Stability against breakup of charges (−1, +2, +2, −3) of masses (5, 1, 1, 1) in a plane

Four point charges move in a continuous plane, with H = Σ pᵢ²/2mᵢ + Σᵢ<ⱼ qᵢqⱼ/rᵢⱼ and ħ = 1. Particles 1 to 4 have charges −1, +2, +2, −3 and masses 5, 1, 1, 1. E is the bottom of the spectrum, at zero total momentum, with identical particles symmetric in space. Labels such as 12 name groups of particles. Is there a bound state, and by how much?

All bounds are rounded outwards (lower ones down, upper ones up). Percentages come from the printed numbers and, except the first trial function's, are rounded down.

By the HVZ theorem the continuum starts at the lowest breakup into two fragments. A trial energy proves binding only against lower bounds on those. A fragment with no attraction counts as 0, and a pair with attraction −g/r and ν = 1/mᵢ + 1/mⱼ has −2g²/ν. Triples are bounded below by a verified local energy (Barta) or by their pairs. Upper bounds come from Gaussians or from their own breakups. Rounded outwards:
12, 13: g = 2, ν = 1.2, energy [−6.667, −6.666]
24, 34: g = 6, ν = 2, energy −36
123: [−6.684, −6.666], not shown to be below its pair 12
124, 134: [−36.055, −36.000], not shown to be below its pair 24
234: [−49.163, −48.904], at least 35% below its pair 24

The breakups, up to symmetry, are:
fragments | their charges | energy
234 + 1 | +1, −1 | [−49.163, −48.904]
12 + 34 | +1, −1 | [−42.667, −42.666]
124 + 3 | −2, +2 | [−36.055, −36.000]
123 + 4 | +3, −3 | [−6.684, −6.666]
14 + 23 | −4, +4 | 0
The lowest is 234 + 1. If the lowest breakup has oppositely charged fragments, their 1/r tail binds them. Here every breakup is of that type. So the system is bound whatever a trial function gives.

A first trial function is exp(−Σ aᵢⱼrᵢⱼ²), with a₁₂ = a₁₃ = 1.5, a₂₄ = a₃₄ = 8.0 and the rest zero. Its kinetic energy is Σaν ≈ (2 × 1.5 × 1.2 + 2 × 8.0 × 2) ≈ 35.6. Each ⟨1/r⟩ is √(2π/Ω), where Ω is the pair's resistance in a network of conductances aᵢⱼ: Ω₁₂ = Ω₁₃ = 0.3860, Ω₁₄ = 0.3958, Ω₂₃ = 0.2105, Ω₂₄ = Ω₃₄ = 0.1151. The potential energy is −4 × 4.035 + 3 × 3.984 + 4 × 5.463 − 12 × 7.388 ≈ −71.0. The total, about −35.4, is 28% short of −49.163.

Sums of such Gaussians, symmetrized and with every aᵢⱼ locally optimized as a random search adds terms, under a growing cap on their widths, give in ball arithmetic the upper bounds U. Margins are relative, and rounded down.
Gaussians | U | margin below −49.163 | below −48.904 (no proof) | seconds
1 | −41.7 | −15.2% | −14.8% | 0.02
3 | −49.6 | 0.888% | 1.42% | 0.07
8 | −52.0 | 5.77% | 6.33% | 0.2
20 | −52.876 | 7.55% | 8.12% | 0.9
60 | −53.022 | 7.84% | 8.42% | 2.6
200 | −53.033 | 7.87% | 8.44% | 12

U first passes −49.163 with three Gaussians. The system is bound, by at least 3.87. A separate splitting of H into triples gives E ≥ −59.03, so the binding energy is at most 10.2.

In the last trial state (⟨1/r⟩ is rounded so as to raise the energy, and ⟨r⟩ is uncertified):
pairs | qᵢqⱼ | ⟨1/r⟩ | ⟨r⟩ | ⟨r⟩ of the pair alone
12, 13 | −2 | 5.4637 | 0.338 | 0.300
14 | +3 | 4.2085 | 0.360 | –
23 | +4 | 5.1102 | 0.309 | –
24, 34 | −6 | 9.7732 | 0.218 | 0.167